An exciton in a polarizable monolayer in a magnetic field

The Rytova–Keldysh attraction with screening length r₀ = 25 is v = ∫₀^∞ e^(−t) dt/√(r² + 625t²). In excitonic units the relative motion in the continuum plane has H = −½∇² + V, with V = −v + 0.0000125r² for equal masses and zero pseudomomentum in a field B = 0.01. Enclose E, the lowest level with angular momentum m = 1.

Bounds are rounded outwards (lower ones down, upper ones up), and coefficients so as to lower each tangent and raise the parabola. Gaps and percentages come from the printed numbers.

On radial functions, with measure r dr, H = −½(d²/dr² + (1/r)d/dr) + 0.5/r² + V. Near 0, v ≈ 0.04 ln(28.07/r) + 0.0016r, and far out v ≈ 1/r − 625/r³. Since V ≥ −1/r, the Coulomb level with no nodes, n = 3/2, gives E ≥ −1²/(2·1.5²) = −2/9. V is convex in 1/r, so it lies above its tangent at r = 8.2, −0.02629 − 0.268/r. Hence E ≥ −0.02629 − 0.268²/(2·1.5²) ≥ −0.04226. V is concave in r², so it lies below the parabola −0.0654 + 0.0001319r² that touches at r = 11. Its frequency is ω = √0.0002638, so E ≤ −0.0654 + 2ω ≤ −0.0329.

The positive function ψ = r (r + 12)^(3.36) exp(−0.333r) has
  Hψ/ψ = V − 0.0554445 + 0.0795/r + 1.53888/(r + 12) − 3.9648/(r + 12)².
Interval arithmetic shows that this exceeds −0.0384 everywhere, so by Barta's theorem E does too.
Some values, each from the unrounded v:
r | r·v | V | tangent | parabola | Hψ/ψ
0.3 | 0.0546 | −0.182 | −0.920 | −0.0654 | 0.126
1 | 0.135 | −0.135 | −0.294 | −0.0653 | −0.0159
3 | 0.281 | −0.0937 | −0.116 | −0.0642 | −0.0376
5 | 0.379 | −0.0756 | −0.0799 | −0.0621 | −0.0383
8 | 0.485 | −0.0598 | −0.0598 | −0.0570 | −0.0383
10 | 0.538 | −0.0525 | −0.0531 | −0.0522 | −0.0383
20 | 0.705 | −0.0302 | −0.0397 | −0.0126 | −0.0375
30 | 0.793 | −0.0152 | −0.0352 | 0.0533 | −0.0336
50 | 0.881 | 0.0136 | −0.0317 | 0.264 | −0.0164

Temple's E ≥ ⟨H⟩ − variance/(ρ − ⟨H⟩) needs a floor ρ under all but one level of m = 1. The tangent at r = 14, with n = 5/2, gives −0.01001 − 0.4456²/(2·2.5²) ≥ −0.0259. That is used as ρ. The trial φ = r (1 + 0.25r)exp(−0.25r) has Hφ = r (0.125 − 0.0078125r)exp(−0.25r) + Vφ, so ⟨H⟩ ≈ 0.015625 − 0.055432 + 0.001750 = −0.038057, the first term being kinetic, with variance 2.26e-6. Subtracting 2.26e-6/0.0122 gives E ≥ −0.03825.

Lehmann's and Ritz's bounds from r (1 + αr)exp(−αr), with a geometric sequence of α chosen afresh in each row. The moments (uncertified) are Ritz's, and the variance is that of the mixture with the highest Temple bound. Gaps are relative to the last ⟨v⟩.
functions | first α | ratio | ⟨r⟩ | ⟨v⟩ | variance | lower | upper | gap/⟨v⟩ | seconds, given the α
1 | 0.25 | – | 10.8 | 0.0554 | 2.3e-6 | −0.03825 | −0.03805 | 0.0036 | 0.01
2 | 0.28 | 1.2 | 10.5 | 0.0561 | 8.7e-7 | −0.038191 | −0.038121 | 0.0012 | 0.007
3 | 0.28 | 1.3 | 10.5 | 0.0561 | 2.9e-7 | −0.038144 | −0.038123 | 3.7e-4 | 0.008
5 | 0.2 | 1.2 | 10.4 | 0.0562 | 2.5e-8 | −0.0381335 | −0.0381314 | 3.7e-5 | 0.02
8 | 0.2 | 1.2 | 10.4 | 0.0562 | 2.8e-9 | −0.03813171 | −0.03813148 | 4.1e-6 | 0.02
12 | 0.2 | 1.2 | 10.4 | 0.0562 | 1.0e-10 | −0.0381314916 | −0.0381314833 | 1.5e-7 | 0.03

So −0.0381314916 ≤ E ≤ −0.0381314833. Half of the variance comes from r < 22 with one function, and from r < 0.25 with 12. Relative to ⟨v⟩, the earlier lower bounds fall short of the best upper one by 328% (Coulomb), 7.3% (tangent) and 0.48% (Barta).

Varying B:
B | tangent | parabola | lower | upper
0.0035 | −0.04303 | −0.0343 | −0.039621 | −0.039620
0.007 | −0.04272 | −0.0337 | −0.038976 | −0.038975
0.01 | −0.04226 | −0.0329 | −0.038132 | −0.038131
0.014 | −0.04146 | −0.0313 | −0.036665 | −0.036663
0.028 | −0.03716 | −0.0243 | −0.029440 | −0.029437